Young-diagram inequalities for the SU(4) chain of linked isosceles triangles

For each n ∈ ℤ, the sites aₙ, bₙ and cₙ have four states (colours), P swaps two sites, and

H = Σₙ [2 [P(aₙ, bₙ) + P(bₙ, cₙ)] + 4 P(aₙ, cₙ) + P(cₙ, aₙ₊₁)].

Bound the ground-state energy per cell, e, in exact rationals.

Bounds and percentage ranges are rounded outwards (lower ends down, upper ends up), but values after ≈ are rounded to the nearest. The gap and percentages come from the printed bounds.

Averaged over n, let x = ⟨P(aₙ, bₙ) + P(bₙ, cₙ)⟩/2, y = ⟨P(aₙ, cₙ)⟩ and z = ⟨P(cₙ, aₙ₊₁)⟩, so that e = 4x + 4y + z. A block here is two groups of sites, with one coupling inside each and one between them. The sum P(A) of all swaps in a group equals Σ(column − row) over the boxes of its Young diagram, which has at most four rows and is written by row lengths. The swaps across are P(A; B) = P(A ∪ B) − P(A) − P(B), and α⊗β → γ gives the diagrams of A, B and A ∪ B. A block's lowest level, averaged over its images under the lattice's symmetries, is a linear inequality on the means, and a linear program combines these.

Single bonds give x ≥ −1, y ≥ −1 and z ≥ −1, so e ≥ −4 − 4 − 1 = −9. Such blocks of three, four, five or six gain nothing in x, y and z alone.

Bring in the uncoupled p = ⟨P(aₙ, aₙ₊₁) + P(cₙ, cₙ₊₁)⟩/2, which must cancel in the end:
- P(a₁, c₁, b₂, c₂, a₃; a₂) is least for [221]⊗[1] → [2211], at −5 + 2 = −3, tied with [311]⊗[1] → [3111], so x + y + z + 2p ≥ −3.
- 2P(a₁, a₂; c₁) − P(a₁, a₂) is least for [11]⊗[1] → [111], at 2(−3 + 1) − (−1) = −3, tied with [2]⊗[1] → [21], so 2y + 2z − p ≥ −3.
Then e = (19/5)x + (1/5)(x + y + z + 2p) + 3y + (2/5)(2y + 2z − p) ≥ −19/5 − 3/5 − 3 − 6/5 = −43/5 = −8.6. An optimal point is x = −1, y = −1, z = −3/5, p = −1/5.

Bring in the uncoupled q = ⟨P(bₙ, aₙ₊₁) + P(cₙ, bₙ₊₁)⟩/2, which must cancel in the end:
- 3P(a₁, b₁, a₂; c₁) − P(a₁, b₁, a₂) is least for [111]⊗[1] → [1111], at 3(−6 + 3) − (−3) = −6, tied with [21]⊗[1] → [211] and [3]⊗[1] → [31], so 2x + 3y + 3z − p − q ≥ −6.
- P(a₁, b₁, b₂, c₂; c₁, a₂) is least for [211]⊗[2] → [2211], at −5 + 2 − 1 = −4, tied with [22]⊗[11] → [2211], [22]⊗[2] → [222] and [31]⊗[11] → [3111], so x + y + p + q ≥ −2.
Then e = 3x + (1/3)(2x + 3y + 3z − p − q) + (1/3)(x + y + p + q) + (8/3)y ≥ −3 − 2 − 2/3 − 8/3 = −25/3 ≈ −8.3333. An optimal point is x = −1, y = −1, z = −1/3, p = 1/3, q = −1/3.

All two-group blocks of up to six among seven consecutive sites (ordered a₁, b₁, c₁, a₂, …), with 12 unknowns, stay at −25/3. The uncoupled p and q were picked with hindsight, by trying subsets of the means in this program's certificate.

From above, take products of antisymmetrized blocks. A swap is −1 inside one, and between blocks its mean is the chance of equal colours. Periods of 1, 2, 3 and 4 cells were searched.
- Single sites, repeated every cell: give colour 1 to a₁, colour 2 to b₁ and colour 3 to c₁. Then x = 0, y = 0 and z = 0, so e ≤ 0.
- Pairs, repeated every two cells: antisymmetrize a₁c₁ in colours {1, 2} and a₂c₂ in colours {3, 4}; give colour 1 to b₂ and colour 3 to b₁. Then x = 0, y = −1 and z = 0, so e ≤ −4.
- Up to four sites, repeated every two cells: antisymmetrize a₁b₁c₁ in colours {1, 2, 3} and a₂b₂c₂ in colours {1, 2, 4}. Then x = −1, y = −1 and z = 2/9, so e ≤ −70/9 ≈ −7.7778.

Numerically, weighted clusters of 8 sites certify e ≥ −8.002 (1 s for the best cluster tried), and a matrix-product state of bond dimension 32 certifies e ≤ −7.950 (7 s). The gap between the rational bounds −25/3 and −70/9 is 0.5556, about 5.4% of the best upper bound's depth below the infinite-temperature energy of 2.25. By the numerical bounds, the rational lower bound's own error is 59 to 69% of that gap.

The matrix-product state has x = −0.9918, y = −0.9859, z = −0.0401, p = 0.1269 and q = 0.1235 (uncertified). Its excess over −25/3 is the sum of each inequality's slack times its multiplier:

inequality | slack | multiplier | product
x ≥ −1 | 0.0082 | 3 | 0.0246
2x + 3y + 3z − p − q ≥ −6 | 0.6880 | 1/3 | 0.2293
x + y + p + q ≥ −2 | 0.2727 | 1/3 | 0.0909
y ≥ −1 | 0.0141 | 8/3 | 0.0376

These products, from the rounded means, add up to 0.3824.